Pair creation of bosons on an open chain of four sites

The a are boson annihilation operators. Enclose the lowest eigenvalue E₀ of
  (a) H = 8a₁†a₁ + 8a₂†a₂ + 4a₃†a₃ + 8a₄†a₄ + (a₁a₂ + 2a₂a₃ + 2a₃a₄ + h.c.)
  (b) H = 4a₁†a₁ + 4a₂†a₂ + 4a₃†a₃ + 4a₄†a₄ + (a₁a₂ + a₂a₃ + a₃a₄ + h.c.)
  (c) H = 5a₁†a₁ + 8a₂†a₂ + 8a₃†a₃ + 5a₄†a₄ + (2a₁a₂ + 2a₂a₃ + 2a₃a₄ + h.c.)
  (d) H = 10a₁†a₁ + 6a₂†a₂ + 6a₃†a₃ + 10a₄†a₄ + (4a₁a₂ + 2a₂a₃ + a₃a₄ + h.c.)

Bounds are rounded outwards (lower ones down, upper ones up). Percentages come from the rounded numbers as printed.

(a) Write |A|² for A†A, and share each pair term between the squares of its two sites:
  |14a₁ + a₂†|² = 1 + 196a₁†a₁ + a₂†a₂ + (14a₁a₂ + h.c.)
  |a₁† + 14a₂ + 3a₃†|² = 10 + a₁†a₁ + 196a₂†a₂ + 9a₃†a₃ + (14a₁a₂ + 3a₃†a₁ + 42a₂a₃ + h.c.)
  |a₂† + 6a₃ + a₄†|² = 2 + a₂†a₂ + 36a₃†a₃ + a₄†a₄ + (6a₂a₃ + a₄†a₂ + 6a₃a₄ + h.c.)
  |3a₃† + 14a₄|² = 9 + 9a₃†a₃ + 196a₄†a₄ + (42a₃a₄ + h.c.)
Subtracting these from H with weights 1/28, 1/28, 1/12, 1/28 leaves R, where
  84R = −74 + 81a₁†a₁ + 74a₂†a₂ + 30a₃†a₃ + 77a₄†a₄ − (9a₃†a₁ + 7a₄†a₂ + h.c.).
Its quadratic part is diagonally dominant, hence nonnegative, so E₀ ≥ −37/42 ≥ −0.8810.

For an upper bound, take (13 − a₁†a₂† − 2a₂†a₃† − 2a₃†a₄†)|0⟩. With amplitudes v₀ and vᵢⱼ, pair couplings g and frequencies ω, the energy is 2v₀Σ gᵢⱼvᵢⱼ + Σ (ωᵢ + ωⱼ)vᵢⱼ² over the squared norm. So ⟨H⟩ = [26·(−9) + 16 + 12·4 + 12·4]/178 = −61/89 ≤ −0.6853.

Hence −0.8810 ≤ E₀ ≤ −0.6853, a gap of 29% of the trial energy's depth below the vacuum (at 0). Numerically (uncertified) E₀ ≈ −0.7749, so the lower bound has 54% of the slack.

(b) Take
  |6a₁ + a₂†|² = 1 + 36a₁†a₁ + a₂†a₂ + (6a₁a₂ + h.c.)
  |a₁† + 6a₂ + a₃†|² = 2 + a₁†a₁ + 36a₂†a₂ + a₃†a₃ + (6a₁a₂ + a₃†a₁ + 6a₂a₃ + h.c.)
  |a₂† + 6a₃ + a₄†|² = 2 + a₂†a₂ + 36a₃†a₃ + a₄†a₄ + (6a₂a₃ + a₄†a₂ + 6a₃a₄ + h.c.)
  |a₃† + 6a₄|² = 1 + a₃†a₃ + 36a₄†a₄ + (6a₃a₄ + h.c.)
Subtracting these from H with weights 1/12, 1/12, 1/12, 1/12 leaves R, where
  12R = −6 + 11a₁†a₁ + 10a₂†a₂ + 10a₃†a₃ + 11a₄†a₄ − (a₃†a₁ + a₄†a₂ + h.c.).
Its quadratic part is diagonally dominant, hence nonnegative, so E₀ ≥ −1/2 = −0.5.

For an upper bound, take (8 − a₁†a₂† − a₂†a₃† − a₃†a₄†)|0⟩. So ⟨H⟩ = [16·(−3) + 8 + 8 + 8]/67 = −24/67 ≤ −0.3582.

Hence −0.5 ≤ E₀ ≤ −0.3582, a gap of 40% of the trial energy's depth below the vacuum (at 0). Numerically E₀ ≈ −0.3899, so the lower bound has 78% of the slack.

(c) Take
  |8a₁ + a₂†|² = 1 + 64a₁†a₁ + a₂†a₂ + (8a₁a₂ + h.c.)
  |3a₁† + 14a₂ + 2a₃†|² = 13 + 9a₁†a₁ + 196a₂†a₂ + 4a₃†a₃ + (42a₁a₂ + 6a₃†a₁ + 28a₂a₃ + h.c.)
  |2a₂† + 14a₃ + 3a₄†|² = 13 + 4a₂†a₂ + 196a₃†a₃ + 9a₄†a₄ + (28a₂a₃ + 6a₄†a₂ + 42a₃a₄ + h.c.)
  |a₃† + 8a₄|² = 1 + a₃†a₃ + 64a₄†a₄ + (8a₃a₄ + h.c.)
Subtracting these from H with weights 1/16, 1/28, 1/28, 1/16 leaves R, where
  112R = −118 + 76a₁†a₁ + 89a₂†a₂ + 89a₃†a₃ + 76a₄†a₄ − (24a₃†a₁ + 24a₄†a₂ + h.c.).
Its quadratic part is diagonally dominant, hence nonnegative, so E₀ ≥ −59/56 ≥ −1.0536.

For an upper bound, take (7 − a₁†a₂† − a₂†a₃† − a₃†a₄†)|0⟩. So ⟨H⟩ = [14·(−6) + 13 + 16 + 13]/52 = −21/26 ≤ −0.8076.

Hence −1.0536 ≤ E₀ ≤ −0.8076, a gap of 30% of the trial energy's depth below the vacuum (at 0). Numerically E₀ ≈ −0.9101, so the lower bound has 58% of the slack.

(d) Take
  |18a₁ + 5a₂†|² = 25 + 324a₁†a₁ + 25a₂†a₂ + (90a₁a₂ + h.c.)
  |3a₁† + 10a₂ + 2a₃†|² = 13 + 9a₁†a₁ + 100a₂†a₂ + 4a₃†a₃ + (30a₁a₂ + 6a₃†a₁ + 20a₂a₃ + h.c.)
  |2a₂† + 10a₃ + a₄†|² = 5 + 4a₂†a₂ + 100a₃†a₃ + a₄†a₄ + (20a₂a₃ + 2a₄†a₂ + 10a₃a₄ + h.c.)
  |a₃† + 18a₄|² = 1 + a₃†a₃ + 324a₄†a₄ + (18a₃a₄ + h.c.)
Subtracting these from H with weights 1/36, 1/20, 1/20, 1/36 leaves R, where
  180R = −292 + 99a₁†a₁ + 19a₂†a₂ + 139a₃†a₃ + 171a₄†a₄ − (54a₃†a₁ + 18a₄†a₂ + h.c.).
Its quadratic part is diagonally dominant, hence nonnegative, so E₀ ≥ −73/45 ≥ −1.6223.

For an upper bound, take (13 − 3a₁†a₂† − 2a₂†a₃† − a₃†a₄†)|0⟩. So ⟨H⟩ = [26·(−17) + 16·9 + 12·4 + 16]/183 = −78/61 ≤ −1.2786.

Hence −1.6223 ≤ E₀ ≤ −1.2786, a gap of 27% of the trial energy's depth below the vacuum (at 0). Numerically E₀ ≈ −1.5496, so the upper bound has 79% of the slack.